Diamagnetism and the Landau bound combined

(a) A particle in the plane has H = Π² + V, where Π = p − A and ħ = 2m = 1. The field curl A is B = 3r/2 + 6, and V = r⁴/2. Enclose its lowest energy E₀ over all angular momenta.
(b) As in (a), with B = 3r + 6.

Bounds are rounded outwards (lower ones down, upper ones up). Gaps and percentages come from the rounded numbers as printed.

(a) As [Π₁, Π₂] = iB, Π² − B is a square. By the diamagnetic inequality also Π² ≥ div W − W² for any radial field W, with div W = W′ + W/r. Mixing them in shares θ and 1 − θ gives H ≥ U = V + θB + (1 − θ)(div W − W²).

θ = 1 has U = r⁴/2 + 3r/2 + 6, and so E₀ ≥ 6.

θ = 0 with W = r has
  U = r⁴/2 + (2 − r²) = r⁴/2 − r² + 2
  U − 3/2 = r⁴/2 − r² + 1/2 = (1/2)(r² − 1)² ≥ 0
so E₀ ≥ 3/2 = 1.5.

θ = 9/10 with W = 10r/3 + 1/3 has
  U = r⁴/2 + (9/10)(3r/2 + 6) + (1/10)(−100r²/9 − 20r/9 + 59/9 + 1/(3r)) = r⁴/2 − 10r²/9 + 203r/180 + 109/18 + 1/(30r)
  r(U − 51/8) = r⁵/2 − 10r³/9 + 203r²/180 − 23r/72 + 1/30 = (r − 1/4)²[(1/2)r(r − 2/3)² + (11/12)(r − 3/4)² + 13r/96 + 17/960] + 101r²/1440 + 83r/7680 ≥ 0
so E₀ ≥ 51/8 = 6.375.

Upper bound. Take A azimuthal, of size r²/2 + 3r. Radial states see the potential 3r⁴/4 + 3r³ + 9r². The state ψ = e^(−a²r²/2) has ⟨rⁿ⁺²⟩/⟨rⁿ⟩ = (n + 2)/(2a²) and ⟨r⟩ = √π/(2a), and kinetic energy a². So ⟨H⟩ = a² + 3/(2a⁴) + 9√π/(4a³) + 9/a², which has a minimum near a = 1.90, and a = 15/8 gives E₀ ≤ 225/64 + 2048/16875 + 128√π/375 + 64/25 < 6.802.

So 6.375 ≤ E₀ ≤ 6.802, a gap of 6.4% of ⟨Π²⟩ (6.72). Numerically (uncertified) E₀ ≈ 6.7960. On the same scale the lower bounds 6.000, 1.500 and 6.375 miss it by 12%, 79% and 6.3%, and the upper by 0.089%.

(b) θ = 1 has U = r⁴/2 + 3r + 6, and so E₀ ≥ 6.

θ = 0 with W = r has
  U = r⁴/2 + (2 − r²) = r⁴/2 − r² + 2
  U − 3/2 = r⁴/2 − r² + 1/2 = (1/2)(r² − 1)² ≥ 0
so E₀ ≥ 3/2 = 1.5.

θ = 9/10 with W = 13r/3 + 2/3 has
  U = r⁴/2 + (9/10)(3r + 6) + (1/10)(−169r²/9 − 52r/9 + 74/9 + 2/(3r)) = r⁴/2 − 169r²/90 + 191r/90 + 56/9 + 1/(15r)
  r(U − 172/25) = r⁵/2 − 169r³/90 + 191r²/90 − 148r/225 + 1/15 = (r − 1/5)²[(r − 1)²(r/2 + 6/5) + 37r/450 + 107/750] + (2/45)(r − 27/50)² ≥ 0
so E₀ ≥ 172/25 = 6.88.

Upper bound. Take A azimuthal, of size r² + 3r. Radial states see the potential 3r⁴/2 + 6r³ + 9r². The state ψ = e^(−a²r²/2) has ⟨rⁿ⁺²⟩/⟨rⁿ⟩ = (n + 2)/(2a²) and ⟨r⟩ = √π/(2a), and kinetic energy a². So ⟨H⟩ = a² + 3/a⁴ + 9√π/(2a³) + 9/a², which has a minimum near a = 2.01, and a = 2 gives E₀ ≤ 4 + 3/16 + 9√π/16 + 9/4 = 103/16 + 9√π/16 < 7.435.

So 6.880 ≤ E₀ ≤ 7.435, a gap of 7.5% of ⟨Π²⟩ (7.37). Numerically (uncertified) E₀ ≈ 7.4252. On the same scale the lower bounds 6.000, 1.500 and 6.880 miss it by 19%, 80% and 7.4%, and the upper by 0.13%.